One hole at infinite repulsion on a graph of seven sites and nine bonds

Six electrons, at most one to a site, move with the hopping T for each spin, whose one-particle matrix is also called T. For this Hamiltonian H, enclose the lowest eigenvalue E₀, and compare it with the fully polarized states, for
  (a) T = −(3c₁†c₂ + 3c₂†c₃ + 2c₂†c₄ + 3c₂†c₅ + 3c₃†c₄ + 2c₄†c₅ + 3c₄†c₆ + 3c₅†c₆ + 3c₅†c₇ + h.c.)
  (b) T = −(c₁†c₂ + 2c₂†c₃ + 2c₂†c₄ + c₂†c₅ + c₃†c₄ + 2c₄†c₅ + c₄†c₆ + 2c₅†c₆ + c₅†c₇ + h.c.)
  (c) T = −(c₁†c₂ + c₂†c₃ + c₂†c₄ + c₂†c₅ + c₃†c₄ + c₄†c₅ + c₄†c₆ + c₅†c₆ + c₅†c₇ + h.c.)

Bounds are rounded outwards (lower ones down, upper ones up). Percentages come from the rounded numbers as printed.

(a) Split a state by the hole's site. Each hop maps one part unitarily onto another, so by Cauchy–Schwarz the energy is at least that of one particle whose amplitudes are the parts' norms, with every hopping negative (Nagaoka). For a positive vector, the least ratio of image to vector bounds that matrix from below. The negative hoppings map (7, 18, 13, 18, 18, 13, 7) to (−54, −150, −108, −150, −150, −108, −54), so E₀ ≥ −25/3 ≥ −8.3334.

Among polarized electrons the hole moves with −T. For the hole's amplitudes x in a polarized state, xᵀ(6 − T)x = (3/2)(2x₁ + x₂)² + (3/2)(x₅ + 2x₇)² + (3/2)(x₂ + 2x₃ + x₄)² + (3/2)(x₄ + x₅ + 2x₆)² + (1/12)(6x₂ + x₄ + 6x₅)² + (35/12)x₄², so no polarized state lies below −6.

Pair the electrons instead, in singlets (i,j) = (c†ᵢ↑c†ⱼ↓ + c†ⱼ↑c†ᵢ↓)/√2, and add up one pairing for each site of the hole:
hole | singlets | amplitude a
1 | (2,3)(4,5)(6,7) | 2
2 | (1,3)(4,5)(6,7) | 5
3 | (1,5)(2,4)(6,7) | −2
4 | (1,3)(2,5)(6,7) | 4
5 | (1,3)(2,4)(6,7) | 5
6 | (1,3)(2,7)(4,5) | −2
7 | (1,3)(2,4)(5,6) | 2
A hop moves one end of a singlet, and each loop of 2k sites by which two pairings differ gives their overlap a factor (−½)ᵏ⁻¹. The hops have the overlaps 1 on 1–2, 2–4, 2–5, 4–5, 5–7; −1/2 on 2–3, 3–4, 4–6, 5–6. So ⟨H⟩ = −2Σ |Tᵢⱼ|·overlap·aᵢaⱼ/Σ aᵢ² = −2(30 + 15 + 40 + 75 + 12 + 40 + 12 + 15 + 30)/82 = −269/41 ≤ −6.5609, and no ground state is fully polarized.

Hence −8.3334 ≤ E₀ ≤ −6.5609, a gap of 27% of the trial energy's depth below the spectrum's mean (at 0). Numerically (uncertified) E₀ ≈ −7.3450, so the lower bound has 56% of the slack.

(b) The negative hoppings map (2, 9, 6, 10, 9, 6, 2) to (−9, −43, −28, −48, −43, −28, −9), so E₀ ≥ −24/5 = −4.8.

For the hole's amplitudes x in a polarized state, xᵀ(3 − T)x = (1/3)(3x₁ + x₂)² + (1/3)(x₅ + 3x₇)² + (1/3)(2x₂ + 3x₃ + x₄)² + (1/3)(x₄ + 2x₅ + 3x₆)² + (1/12)(4x₂ + 4x₄ + 3x₅)² + (1/9)(3x₄ + x₅)² + (17/36)x₅², so no polarized state lies below −3.

Pair the electrons instead:
hole | singlets | amplitude a
1 | (2,4)(3,7)(5,6) | 1
2 | (1,4)(3,7)(5,6) | 4
3 | (1,7)(2,4)(5,6) | −2
4 | (1,2)(3,7)(5,6) | 7
5 | (1,2)(3,7)(4,6) | 6
6 | (1,2)(3,7)(4,5) | 5
7 | (1,2)(3,5)(4,6) | 2
The hops have the overlaps 1 on 1–2, 2–4, 4–5, 4–6, 5–6, 5–7; −1/2 on 2–3, 2–5, 3–4. So ⟨H⟩ = −2(4 + 8 + 56 − 12 + 7 + 84 + 35 + 60 + 12)/135 = −508/135 ≤ −3.7629, and no ground state is fully polarized.

Hence −4.8 ≤ E₀ ≤ −3.7629, a gap of 28% of the trial energy's depth below the spectrum's mean (at 0). Numerically E₀ ≈ −4.3216, so the upper bound has 54% of the slack.

(c) The negative hoppings map (4, 12, 8, 13, 12, 8, 4) to (−12, −37, −25, −40, −37, −25, −12), so E₀ ≥ −25/8 = −3.125.

For the hole's amplitudes x in a polarized state, xᵀ(2 − T)x = (1/2)(2x₁ + x₂)² + (1/2)(x₅ + 2x₇)² + (1/2)(x₂ + 2x₃ + x₄)² + (1/4)(2x₂ + x₄ + 2x₅)² + (1/2)(x₄ + x₅ + 2x₆)² + (3/4)x₄², so no polarized state lies below −2.

Pair the electrons instead:
hole | singlets | amplitude a
1 | (2,5)(3,4)(6,7) | 2
2 | (1,5)(3,4)(6,7) | 5
3 | (1,5)(2,4)(6,7) | 4
4 | (1,5)(2,3)(6,7) | 5
5 | (1,3)(2,4)(6,7) | −2
6 | (1,5)(2,3)(4,7) | 2
7 | (1,3)(2,4)(5,6) | −1
The hops have the overlaps 1 on 1–2, 2–3, 2–4, 3–4, 4–6, 5–7; −1/2 on 2–5, 4–5; 1/4 on 5–6. So ⟨H⟩ = −2(10 + 20 + 25 + 5 + 20 + 5 + 10 − 1 + 2)/79 = −192/79 ≤ −2.4303, and no ground state is fully polarized.

Hence −3.125 ≤ E₀ ≤ −2.4303, a gap of 29% of the trial energy's depth below the spectrum's mean (at 0). Numerically E₀ ≈ −2.7456, so the lower bound has 55% of the slack.